12 + 6 unequal charges on the sphere S² with the inverse-cube repulsion 1/r³

18 classical particles lie on the unit sphere in ℝ³: 12 of kind A with charge q = 1 and 6 of kind B with charge q = 10. A pair at chord distance r has the energy qq′ times 1/r³. Enclose the lowest total energy E₀.

Bounds are rounded outwards (lower ones down, upper ones up). Unless stated otherwise, gaps come from the printed bounds, and shares of the gap are rounded so that they add up.

With t = x·y = 1 − r²/2, two unit charges have f(t) = 1/(2 − 2t)^(3/2). The zonal polynomials of S² are P₁ = t, P₂ = (3t² − 1)/2, P₃ = (5t³ − 3t)/2, P₄ = (35t⁴ − 30t² + 3)/8, … By the addition theorem, Σ_ij z_i z_j P_k(t_ij) ≥ 0 for any weights z.

First take z = q. Then any h = Σ c_k P_k ≤ f with c₁, c₂, … ≥ 0 gives E₀ ≥ [5184c₀ − 612h(1)]/2, as Σq = 72 and Σq² = 612. That is the Delsarte–Yudin problem for M = 144/17 ≈ 8.471 equal particles. If their low multipoles vanished, a particle's partners would have Σ t^j = M⟨t^j⟩ − 1, with the uniform average ⟨t^j⟩, that is −1, 1.8235, −1, 0.6941, … The best h of degree m touches f at the nodes t of their Gauss or Radau rule, with weights w, and proves 306 Σ w f. The table uses the unrounded t and w.
m | t (w) | f(t) | lower bound
1 | −0.134 (7.47) | 0.2928 | 669
2 | −1 (1.73), 0.127 (5.74) | 0.1250, 0.4336 | 827
3 | −0.708 (3.04), 0.260 (4.43) | 0.1584, 0.5557 | 900

A single h touches f at the same t for all pairs, whatever their charges. Instead give pairs of the kinds a and b their own h_ab = c_ab + Σ G_k[a, b] P_k ≤ f. If the matrices G_k are positive semidefinite, each multipole term T_k = ½ Σ_ij q_i q_j G_k[a_i, a_j] P_k(t_ij) is nonnegative, and E is a constant plus Σ_pairs qq′(f − h_ab) + Σ T_k. A certificate of degree 4, checked in interval arithmetic, is
h_AA = 0.8591 + 2.289 P₁ + 2.597 P₂ + 2.392 P₃ + 1.349 P₄
h_AB = 0.7989 + 1.379 P₁ + 1.154 P₂ + 0.653 P₃ + 0.203 P₄
h_BB = 0.5965 + 0.831 P₁ + 0.513 P₂ + 0.185 P₃ + 0.031 P₄
The G_k pass an exact positivity test, with determinants 0.00052, 0.00055, 0.016, 0.00061. The constant is qq′c_ab for each pair, less ½q² Σ_k G_k[a, a] for each particle:
E₀ ≥ 66 × 0.8591 + 720 × 0.7989 + 1500 × 0.5965 − 6 × 8.627 − 300 × 1.56 = 1006.8966.

Semidefinite programs give the best certificates. The middle columns are the dual optimum's nearest shell with at least 0.05 partners, as t (partners), and are uncertified.
degree | A around A | A around B | B around B | lower bound | seconds
1 | 0.082 (11) | −0.043 (12) | −0.186 (5) | 676 | 0.07
2 | 0.43 (6.99) | 0.261 (9.51) | 0.041 (3.84) | 851 | 0.1
4 | 0.75 (4.32) | 0.507 (5.69) | 0.122 (3.37) | 1007.5 | 0.2
5 | 0.796 (2.81) | 0.533 (5.85) | 0.094 (3.44) | 1025.7 | 0.2
7 | 0.805 (1.74) | 0.572 (5.59) | 0.148 (2.46) | 1045.09 | 0.3
12 | 0.796 (1.53) | 0.585 (5.48) | 0.159 (2.02) | 1048.98 | 0.4
20 | 0.796 (1.52) | 0.585 (5.48) | 0.159 (2.02) | 1048.99 | 0.8

The best of 800 numerical descents (point group C2v) has its nearest pairs in these ranges (up to four in a row).
pairs | t (partners) | energy of all such pairs
A around A | 0.81 to 0.77 (1.83), 0.67 (0.17), 0.31 to 0.29 (1.33), 0.17 to 0.15 (1.67) | 60.627
A around B | 0.62 to 0.57 (5), 0.13 to 0.12 (1), −0.02 to −0.07 (1), −0.53 to −0.66 (4.33) | 504.347
B around B | 0.18 to 0.17 (2), −0.09 (0.33), −0.2 (1.33), −0.26 (0.33) | 488.135
So 1048.99 ≤ E₀ ≤ 1053.11. Relative to the upper bound, the gap is 15% with a single h of degree 3, and with matrices 36% at degree 1, 19% at 2, 4.3% at 4, 2.6% at 5, 0.76% at 7, 0.39% at 12 and 0.39% at 20.

From unrounded values, the last gap comes from T₁ (25%), f − h on AB pairs (18%), T₂ (12%), T₇ (10%) and other terms, each no larger (35% in all). In the degree-20 certificate, the top eigenvectors of G₁, G₂, …, times the charges, weight a B 5, 3.69, 2.38, 1.14, −0.001, −0.95, −1.53, −1.32 times as much as an A, against the charge ratio 10.